Inner projections for two particles on a 3-sphere, with softened dipolar repulsion

Two spin-½ fermions on the surface of a 3-sphere in ℝ⁴ have H = −½(∇₁² + ∇₂²) + V, with V = 20/(1 + r³) along the chord r, for unit radius. E is the lowest level of symmetry ³P°, whose states are functions of r times z₁ − z₂.

Bounds are rounded outwards (lower ones down, upper ones up). Gaps come from the printed numbers.

Write the state as f(r) times the free state with orbital momenta 0 and 1. On f, H = 3/2 + K + V, and means ⟨…⟩ have the weight r⁴(4 − r²)^(1/2) on [0, 2]. Here Krᵏ = ¼k(k + 6) rᵏ − k(k + 3) rᵏ⁻², so Kr² = −10 + 4r² and Kr³ = −18r + (27/4)r³. Its levels are 0, 4, 10, … ⟨Krᵏ⟩ = 0 and ⟨r⟩ = μ = (512/105)/π ≈ 1.552140 give ⟨r²⟩ = 5/2, ⟨r³⟩ = (8/3)μ, ⟨r⁴⟩ = 7, ⟨r⁵⟩ = (256/33)μ, ⟨r⁶⟩ = 21, ⟨r⁷⟩ = (10240/429)μ, ⟨r⁸⟩ = 66 and ⟨r⁹⟩ = (32768/429)μ.

Schwarz's inequality gives V ≥ |g⟩⟨g|/⟨g²/V⟩ for any g. Choosing g = (K − ε)f makes this weaker repulsion solvable: it lifts as many of K's levels above ε as the quadratic form G = ⟨fg⟩ + ⟨g²/V⟩ has negative directions. Try f = 1, with Kf = 0 and 1/V = (1 + r³)/20:
⟨(1 + r³)f²⟩ = ⟨1 + r³⟩ = 1 + (8/3)μ.
So G ≈ 0.25695ε² − ε, negative from 0 to 3.892. Hence E − 3/2 ≥ 3.891.

At ε = 3.908, one level must be lifted:
f = 1 + 2.6r² + 0.97r³
g = −29.908 − 17.46r + 0.2392r² + 2.75674r³
⟨fg⟩ ≈ ⟨−29.908 − 17.46r − 77.5216r² − 71.65r³ − 16.3143r⁴ + 7.39955r⁵ + 2.67404r⁶⟩ ≈ −516.323
⟨g²/V⟩ ≈ ⟨44.7244 + 52.2194r + 14.5272r² + 36.0619r³ + 47.409r⁴ + 14.5931r⁵ − 8.28252r⁶ − 4.81041r⁷ + 0.0659412r⁸ + 0.379981r⁹⟩ ≈ 516.181.
G ≈ −0.142 < 0, so E − 3/2 ≥ 3.908. Bazley's projection on 1, 2, 4 and 8 of K's eigenfunctions gives 3.891, 3.9052, 3.909166 and 3.909256075.

Building f from the first n of 1, r², r³, …, with Rayleigh–Ritz in the same, encloses E − 3/2. Gaps are relative to V's shift of this level, about 3.91.
n | lower | upper | gap | time
2 | 3.9052 | 3.9139 | 0.22% | 9 ms
3 | 3.90894 | 3.90940 | 0.012% | 10 ms
4 | 3.9092521 | 3.9092571 | 0.00013% | 10 ms
6 | 3.90925567 | 3.90925614 | 1.2×10⁻⁵% | 20 ms
8 | 3.909256068 | 3.909256080 | 3.1×10⁻⁷% | 30 ms
So, with Bazley's lower bound, 5.409256075 ≤ E ≤ 5.409256080.